Ising network of seven spins with a staggered mode

With Pauli matrices X, Y, Z, and no cut-off on the quanta, whose energy is the unit,
H = h + a†a + gV(a + a†), g = 0.2,
h = 0.5(X₁ + X₂ + X₃ + X₄ + X₅ + X₆ + X₇) − 0.25(Z₁Z₂ + Z₂Z₃ + Z₂Z₅ + Z₂Z₆ + Z₃Z₄ + Z₄Z₅ + Z₄Z₆ + Z₄Z₇),
V = Z₁ − Z₂ + Z₃ − Z₄ + Z₅ + Z₆ + Z₇.
Enclose the lowest energy E.

Bounds are rounded outwards (lower ones down, upper ones up). Gaps come from the printed numbers.

h has the lowest level −3.793. With |A|² = A†A, dropping |a + gV|² leaves h − 0.04V² ≥ −4.021, where
V² = 7 − 2(Z₁Z₂ − Z₁Z₃ + Z₁Z₄ − Z₁Z₅ − Z₁Z₆ − Z₁Z₇ + Z₂Z₃ − Z₂Z₄ + Z₂Z₅ + Z₂Z₆ + Z₂Z₇ + Z₃Z₄ − Z₃Z₅ − Z₃Z₆ − Z₃Z₇ + Z₄Z₅ + Z₄Z₆ + Z₄Z₇ − Z₅Z₆ − Z₅Z₇ − Z₆Z₇).
The bound ignores the commutators
C = [h, V] = −i(Y₁ − Y₂ + Y₃ − Y₄ + Y₅ + Y₆ + Y₇),
D = [V, C] = −2(X₁ + X₂ + X₃ + X₄ + X₅ + X₆ + X₇),
C†C = 7 − 2(Y₁Y₂ − Y₁Y₃ + Y₁Y₄ − Y₁Y₅ − Y₁Y₆ − Y₁Y₇ + Y₂Y₃ − Y₂Y₄ + Y₂Y₅ + Y₂Y₆ + Y₂Y₇ + Y₃Y₄ − Y₃Y₅ − Y₃Y₆ − Y₃Y₇ + Y₄Y₅ + Y₄Y₆ + Y₄Y₇ − Y₅Y₆ − Y₅Y₇ − Y₆Y₇).

Eigenstates have ⟨[H, Va]⟩ = ⟨(C − V)a − gV²⟩ = 0. Adding cg times this and its adjoint turns the square into |a + g(1 − c)V − gcC|², and leaves h − g²[(1 + c²)V² − c(1 − c)D + c²C†C]. Its lowest level, a lower bound on E for any c, is at least −3.971 at c = 0.15, −3.965 at 0.2, −3.964 at 0.25, −3.968 at 0.3 and −3.993 at 0.4 (near the best of eleven values tried, 60 ms in all). For c = 0.25 the operator is
h − 0.0425V² + 0.0075D − 0.0025C†C = −0.315 + 0.485(X₁ + X₂ + X₃ + X₄ + X₅ + X₆ + X₇) + 0.005(Y₁Y₂ − Y₁Y₃ + Y₁Y₄ − Y₁Y₅ − Y₁Y₆ − Y₁Y₇ + Y₂Y₃ − Y₂Y₄ + Y₂Y₅ + Y₂Y₆ + Y₂Y₇ + Y₃Y₄ − Y₃Y₅ − Y₃Y₆ − Y₃Y₇ + Y₄Y₅ + Y₄Y₆ + Y₄Y₇ − Y₅Y₆ − Y₅Y₇ − Y₆Y₇) − 0.165(Z₁Z₂ + Z₂Z₃ + Z₂Z₅ + Z₂Z₆ + Z₃Z₄ + Z₄Z₅ + Z₄Z₆ + Z₄Z₇) − 0.085(Z₁Z₃ − Z₁Z₄ + Z₁Z₅ + Z₁Z₆ + Z₁Z₇ + Z₂Z₄ − Z₂Z₇ + Z₃Z₅ + Z₃Z₆ + Z₃Z₇ + Z₅Z₆ + Z₅Z₇ + Z₆Z₇).

The adiabatic bound works with the coordinate q = (a + a†)/2 instead. The zero-point energy of an oscillator of frequency κ gives a†a ≥ (1 − κ²)q² − (1 − κ)/2, and what is left can be minimized at each q. The lowest level of h + 0.4qV is concave in q, so it lies above its chords, and its slope is at most 2.8 in size. At q = 0, ±0.2, …, ±1.6 it is at least −3.793, −3.831, −3.931, −4.074, −4.249, −4.449, −4.671, −4.914, −5.178. With κ = 0.6 the worst piece is −3.549 − 0.875q + 0.64q² − 0.2, at q ≈ 0.684, so E ≥ −4.049. A finer and wider grid gives −4.045 at κ = 0.6, and a coherent state at q = 0 gives E ≤ −3.792.

Ritz gives −3.889 with 1 quantum, −3.9063 with 2 and −3.909843 with 4. From below, E ≥ x if every 128×128 pivot Fₙ = h + n − x − (n + 1)g²VFₙ₊₁⁻¹V is positive, where a completed square shows Fₙ ≥ n/2 for large n. With that and Ritz at 19 quanta, E is in [−3.9099133, −3.9099132] (0.3 s). Relative to the shift from h's level (≈ 0.117) the gaps are 95% (square), 46% (commutator) and 115% (adiabatic).

uncertified means | h | V² | D | C†C
lowest level at c = 0 | −3.75 | 6.67 | 12.47 | 7.44
at c = 0.25 | −3.75 | 6.70 | 12.32 | 7.47
Ritz state, with ⟨a†a⟩ ≈ 0.096 | −3.71 | 6.26 | 12.03 | 9.05

As g varies, with the lower bounds on the left:
g | square | commutator (c) | adiabatic (κ) | E | coherent state
0.05 | −3.806 | −3.802 (0.25) | −3.809 (0.97) | [−3.799, −3.798] | −3.792
0.1 | −3.844 | −3.830 (0.25) | −3.855 (0.88) | [−3.818, −3.817] | −3.792
0.15 | −3.913 | −3.881 (0.25) | −3.932 (0.75) | [−3.853, −3.852] | −3.792
0.2 | −4.021 | −3.964 (0.25) | −4.045 (0.6) | [−3.910, −3.909] | −3.792
0.3 | −4.485 | −4.382 (0.2) | −4.487 (0.2) | [−4.212, −4.211] | −4.042
0.4 | −6.535 | −6.512 (0.05) | −6.876 (0.05) | [−6.414, −6.413] | −6.380